A Delsarte–Yudin test of orthogonal simplices with 5 and 6 vertices as a ground state of 1/r³ on S⁸

N = 11 classical particles lie on the unit sphere in ℝ⁹, and r is the chord between two. The energy E sums 1/r³ over all 55 pairs, and E₀ is its minimum. The candidate is the vertices of regular simplices of 5 and 6 points, centred at 0 in mutually orthogonal subspaces.

Bounds are rounded outwards (lower ones down, upper ones up). Unlike other decimals, differences from a bound (also as percentages) use its printed value, and shares of the slack are rounded so that they add up.

The simplices contain 10 pairs with inner product −1/4 and 15 pairs with inner product −1/5, and the other 30 pairs are orthogonal.

With t = x·y = 1 − r²/2, a pair has f(t) = 1/(2 − 2t)^(3/2). The zonal polynomials of S⁸ are P₁ = t, P₂ = (9t² − 1)/8, P₃ = (11t³ − 3t)/8, P₄ = (143t⁴ − 66t² + 3)/80, P₅ = (39t⁵ − 26t³ + 3t)/16, … Decimals are calculated from unrounded values, and then rounded.
t | partners n (mean) | f | P₂ | P₃ | P₄ | P₅
−1/4 | 20/11 | 0.252982 | −7/128 | 37/512 | −29/4096 | −391/16384
−1/5 | 30/11 | 0.268957 | −2/25 | 8/125 | 23/3125 | −79/3125
0 | 60/11 | 0.353553 | −1/8 | 0 | 3/80 | 0
So E/N = ½ Σ n f = 1.56098. The candidate's structure factors S_k = 1 + Σ n P_k are S₁ = 0, S₂ = 1/1760, S₃ = 4179/3200, S₄ = 775517/640000, S₅ = 0.88766, so it's a 1-design. Any configuration's S_k are sums of squares, and for h = Σ c_k P_k,
2E/N = 11c₀ − h(1) + Σ n (f − h) + Σ_(k≥1) c_k S_k.
A bound needs h ≤ f and c₁, c₂, … ≥ 0.

Interpolating f at its own −1/4, −1/4, −1/5, −1/5, 0, 0 gives Newton coefficients 0.252982, 0.303579, 0.318412, 0.310626, 0.357161, 0.398457, and h = 0.448779 + 0.777382 P₁ + 0.881937 P₂ + 0.74054 P₃ + 0.400432 P₄ + 0.16347 P₅. It proves E₀/N ≥ 0.7620, and misses the candidate by (c₂S₂ + c₃S₃ + c₄S₄ + c₅S₅)/2 ≈ 0.799.

In an ideal 2-design, the 10 partners would have Σt = −1, Σt² = 2/9. Radau quadrature puts them at −1 and the root of 81t + 7, with weights 0.15, 9.85. The divided differences of f at −1, −7/81, −7/81 are
order 0: 0.125, 0.312218, 0.312218
order 1: 0.204928, 0.431074
order 2: 0.247538
Newton's products expand as
t + 1 = 1 + P₁
(t + 1)(t + 7/81) = 16/81 + (88/81) P₁ + (8/9) P₂
So h = 0.378825 + 0.473859 P₁ + 0.220034 P₂. The slack f − h = (t + 1)(t + 7/81)² f⁽³⁾(ξ)/6 is nonnegative, like every derivative of f. Hence E₀/N ≥ (11c₀ − h(1))/2 ≈ (11 × 0.378825 − 1.07272)/2, and
1.5471 ≤ E₀/N ≤ 1.5610.

These bounds differ by 0.0139, which is 1.6% of the 0.863 saved over random positions. Of the slack, 30.7% comes from t = −1/4, 24.8% from t = −1/5, 44.1% from t = 0 and 0.4% from S₂. The candidate is not a ground state: numerical descent reaches a verified E/N ≤ 1.5597, which is below the candidate's E/N by 0.0013, or 9.4% of the gap. So 1.5471 ≤ E₀/N ≤ 1.5597.

Lower degrees give 1.532 (degree 1, contacts at −0.1).